Free energy of the four-state Potts model with couplings of both signs on the square lattice with second neighbours

The infinite square lattice with second neighbours has a site at each integer (x,y). Sites that differ by (1,0) or (0,1) share a bond of type 1, and those that differ by (1,−1) or (1,1) share a bond of type 2. Each site has one of the colours a, b, c, d, and δᵢⱼ is 1 for equal colours and 0 otherwise. The Boltzmann weight has a factor (3/4)^δᵢⱼ for each bond of type 1 and 3^δᵢⱼ for each bond of type 2. Bound κ = lim Z^(1/N), where Z sums these weights on a rectangle of N sites with free boundaries. The free energy per site is −kT ln κ.

Bounds are rounded outwards (lower ones down, upper ones up). Gaps and percentages come from the printed numbers.

Let λₙ and μₙ be the growth factors of Z per row on an open strip and on a cylinder, with rows of n sites. Building Z column by column instead uses a matrix S that is symmetric, because the weights are mirror symmetric. Rayleigh's principle for S, with half of a strip as trial vector, gives κ^(n−m) ≥ λₙ/λₘ for odd m < n, and tr Sⁿ gives κⁿ ≤ μₙ for even n (Calkin–Wilf).

Each growth factor is the top eigenvalue of a transfer matrix T. Rows equivalent under spatial symmetry or any permutation of the states form one class. Entry (i, j) sums the weights of all rows of class j that can follow one of class i.

Strip of 1, on a alone: λ₁ = 15/4.
Strip of 2, on aa, ab: 64T = [387 1248; 312 1700], so λ₂ = (2087 + 13√19417)/128 ≈ 30.457.
Cylinder of 2, joined both ways round, on aa, ab: 256T = [6993 11904; 2232 31376], so μ₂ = (38369 + √700809601)/512 ≈ 126.64.
Strip of 3, on aaa, aab, aba, abc: 1024T = [21411 89568 42432 75264; 11196 58932 50624 75008; 7956 75936 124976 157440; 7056 56256 78720 96112] maps (23, 21, 42, 27) to (6187653, 5646504, 11277516, 7244928), so 7244928/27 ≤ 1024λ₃ ≤ 6187653/23. Numerically, λ₃ ≈ 262.23.
Cylinder of 3, on aaa, aab, abc: 4096T = [536625 1501632 522240; 93852 1170576 746496; 36720 839808 699840] maps (30, 21, 16) to (55988862, 39341592, 29935008), so 55988862/30 ≤ 4096μ₃ ≤ 39341592/21. Numerically, μ₃ ≈ 457.05.

Each eigenvalue lies between a Rayleigh quotient and the largest ratio (Tv)ᵢ/vᵢ of a positive vector (Collatz–Wielandt), and what follows uses those enclosures unrounded, or the exact values. The table takes the best m, and gives the least gap so far in ln κ over the estimated entropy, Δ ≈ 0.40 per site. The time at n = 5 includes finding μ₅.
n | m | κ ≥ | κ ≤ | gap/Δ | time
2 | 1 | 8.1218 | 11.2537 | 82% | <0.01 s
3 | 1 | 8.3622 | – | 74% | <0.01 s
4 | 3 | 8.8338 | 9.7876 | 26% | <0.01 s
5 | 3 | 8.8983 | – | 24% | 0.02 s
6 | 5 | 9.0485 | 9.5310 | 13% | 0.06 s
7 | 5 | 9.0789 | – | 12% | 0.06 s
8 | 7 | 9.1552 | 9.4482 | 7.9% | 2 s
9 | 7 | 9.1731 | – | 7.4% | 2 s

Parity matters here: μ₃^(1/3) = 7.703 is below κ.

Altogether 9.1731 ≤ κ ≤ 9.4482, so 2.216 ≤ ln κ ≤ 2.246. Averaging each interaction independently, like Pauling, gives κ ≈ 4 × (15/16)² × 9/4 = 7.9102, whose logarithm lies 37% of Δ below the lower bound.